Intermediate Hamiltonians for a sum of inverse powers

In the continuum in three dimensions, H = −∇² + V(r) (ħ = 1, mass ½), with V(r) = −6/r + 6/r⁴. Bound the lowest level E with ℓ = 0 and with ℓ = 1, by splitting off a solvable Coulomb Hamiltonian H₀ and projecting the rest on N functions. Errors, in brackets, are relative to the binding energy.

Bounds are rounded outwards (lower ones down, upper ones up), and the Sturmians' κ and Z in the safe direction. Errors come from the printed numbers.

Write H = H₀ + W with W > 0. By Cauchy–Schwarz, W ≥ Σ|i⟩(B⁻¹)ᵢⱼ⟨j| for any N functions, where Bᵢⱼ = ⟨i|1/W|j⟩. Bazley takes H₀'s lowest eigenstates, so the levels are bounded below by those of an N×N matrix, but capped at the first level of H₀ that is left out. Ritz's upper bound uses ⟨i|W|j⟩ in place of B⁻¹. Integrals and eigenvalues are enclosed in interval arithmetic, and errors are measured from the middle of a validated node count's interval. The tables give that matrix's lowest eigenvalue (the lower end of its enclosure), the cap, and the resulting bounds.

For ℓ = 0, −1.681308 < E < −1.681307, and the next level is between −0.824697 and −0.824696. The base potential −6/r leaves W = 6/r⁴. H₀'s levels begin −9, −9/4 and −1, and its first two reduced radial functions are r e^(−3r) and (1 − 3r/2)r e^(−3r/2). In the first, ⟨1/W⟩ = 5/108 ≈ 0.0462963, whose inverse 21.6000 replaces a ⟨W⟩ that diverges. For N = 2, with normalized functions, B ≈ [[0.04629630, −0.1634975], [−0.1634975, 5.925926]] and B⁻¹ ≈ [[23.9318, 0.660284], [0.660284, 0.186967]].
N | matrix's lowest | cap | lower | Ritz | lower, next level
1 | 12.60 | −9/4 | −2.25 (34%) | infinite | −2.25 (173%)
2 | −2.089 | −1 | −2.09 (24%) | not tried | −1.000 (21%)
3 | −2.054 | −9/16 | −2.06 (23%) | not tried | −0.991 (20%)
4 | −2.0404 | −0.36 | −2.05 (22%) | not tried | −0.987 (20%)
6 | −2.030 | −9/49 | −2.03 (21%) | not tried | −0.983 (19%)
The cap sets the lower bound on E at N = 1.

The deeper base −11/r, tuned for N = 6, has the levels −30.25, −7.5625 and −121/36. In its lowest state, ⟨1/W⟩ ≈ 0.00329055, whose inverse 303.901 replaces a ⟨W⟩ that diverges. For N = 2, with normalized functions, B ≈ [[0.003290549, −0.007685516], [−0.007685516, 0.1257109]] and B⁻¹ ≈ [[354.524, 21.6743], [21.6743, 9.27985]].
N | matrix's lowest | cap | lower | Ritz | lower, next level
1 | 273.7 | −7.5625 | −7.57 (350%) | infinite | −7.57 (818%)
2 | 0.267 | −121/36 | −3.37 (100%) | not tried | −3.37 (309%)
3 | −1.67785 | −121/64 | −1.90 (13%) | not tried | −1.90 (130%)
4 | −1.68247 | −1.21 | −1.6825 (0.071%) | not tried | −1.210 (47%)
6 | −1.682013 | −121/196 | −1.68202 (0.042%) | not tried | −0.82531 (0.074%)
The cap sets the lower bound on E at N = 1, 2 and 3.

Bound Coulomb states are not complete, but the Sturmians Sₙ, which are r e^(−κr) times Laguerre polynomials orthonormal in the weight 1/r, are. With a base −Z/r, they make H₀ + κ² diagonal, with entries 2κ(n + 1) − Z for n = 0, 1, …. Projecting W on Sₙ/r then proves E ≥ −κ² if that diagonal plus B⁻¹ is positive, and no omitted entry is negative. Any Z ≥ 6 keeps W positive, and Z is taken about as large as the omitted entries allow. The Ritz column uses its own κ, at which −κ² is its result. For N = 1, κ = 1.5 and Z = 6 give the entries −3 and 0, and B⁻¹ ≈ 6.75000 lifts the first to 3.8. For N = 2, κ = 1.3026 and Z = 7.8 give the entries −5.1948, −2.5896 and 0.0156. Then B ≈ [[0.093154811, −0.11305323], [−0.11305323, 0.25743865]], and the sum [[17.78953, 10.09348], [10.09348, 5.727336]] has determinant 0.0083.
N | κ | Z | lower | Sturmian Ritz | time
1 | 1.5 | 6 | −2.25 (34%) | infinite | 10 ms
2 | 1.3026 | 7.8 | −1.697 (0.93%) | not tried | 0.3 s
3 | 1.29754 | 10.3 | −1.6837 (0.14%) | not tried | 0.4 s
4 | 1.29714 | 12.9 | −1.6826 (0.077%) | not tried | 0.5 s
6 | 1.29681 | 18 | −1.68172 (0.025%) | not tried | 0.9 s
From below, six Sturmians beat the best result with six bound states.

For ℓ = 1, −1.330563 < E < −1.330562, and the next level is between −0.6926 and −0.6925. With the base −6/r, H₀'s levels begin −9/4, −1 and −9/16, and its first two reduced radial functions are r²e^(−3r/2) and (1 − r/2)r²e^(−r). In the first, ⟨1/W⟩ = 280/81 ≈ 3.45679, whose inverse 0.289286 replaces ⟨W⟩ = 81/4 = 20.25. For N = 2, with normalized functions, B ≈ [[3.45679, −8.45572], [−8.45572, 99.1667]] and B⁻¹ ≈ [[0.365525, 0.0311675], [0.0311675, 0.0127416]].
N | matrix's lowest | cap | lower | Ritz | lower, next level
1 | −1.961 | −1 | −1.97 (48%) | 18.0 (1450%) | −1.000 (44%)
2 | −1.886 | −9/16 | −1.89 (42%) | −1.233 (7.3%) | −0.987 (43%)
3 | −1.854 | −0.36 | −1.86 (40%) | −1.256 (5.6%) | −0.980 (42%)
4 | −1.839 | −1/4 | −1.84 (38%) | −1.265 (4.9%) | −0.977 (41%)
6 | −1.823 | −9/64 | −1.83 (38%) | −1.273 (4.3%) | −0.973 (40%)

The deeper base −18/r, tuned for N = 6, has the levels −81/4, −9 and −81/16. In its lowest state, ⟨1/W⟩ ≈ 0.01667776, whose inverse 59.9601 replaces ⟨W⟩ = 6669/4 = 1667.25. For N = 2, with normalized functions, B ≈ [[0.01667776, −0.01693245], [−0.01693245, 0.09742449]] and B⁻¹ ≈ [[72.8073, 12.6540], [12.6540, 12.4636]].
N | matrix's lowest | cap | lower | Ritz | lower, next level
1 | 39.71 | −9 | −9.00 (576%) | 1647 (124000%) | −9.00 (1200%)
2 | 0.394 | −81/16 | −5.07 (281%) | 5.12 (485%) | −5.07 (632%)
3 | −1.2501 | −3.24 | −3.24 (144%) | −1.19 (11%) | −3.24 (368%)
4 | −1.330241 | −9/4 | −2.25 (69%) | −1.3261 (0.34%) | −2.25 (225%)
6 | −1.330939 | −81/64 | −1.33094 (0.028%) | −1.3287 (0.14%) | −1.266 (83%)
The cap sets the lower bound on E at N = 1, 2, 3 and 4.

With Sturmians, the entries are 2κ(n + 2) − Z. For N = 1, κ = 1.1578 and Z = 6.94 give the entries −2.3088 and 0.0068, and B⁻¹ ≈ 2.30931 lifts the first to 0.00051. For N = 2, κ = 1.1546 and Z = 9.2 give the entries −4.5816, −2.2724 and 0.0368. Then B ≈ [[0.1929698, −0.07589203], [−0.07589203, 0.2121510]], and the sum [[1.44899, 2.15730], [2.15730, 3.21295]] has determinant 0.0016.
N | κ | Z | lower | Sturmian Ritz | time
1 | 1.1578 | 6.94 | −1.3406 (0.75%) | −0.51 (62%) | 0.1 s
2 | 1.1546 | 9.2 | −1.3332 (0.20%) | −1.288 (3.2%) | 0.3 s
3 | 1.15411 | 11.5 | −1.3320 (0.11%) | −1.297 (2.5%) | 0.5 s
4 | 1.1538 | 13.8 | −1.33126 (0.052%) | −1.314 (1.2%) | 0.6 s
6 | 1.153563 | 18 | −1.33071 (0.011%) | −1.3286 (0.15%) | 1.0 s
From below, six Sturmians beat the best result with six bound states.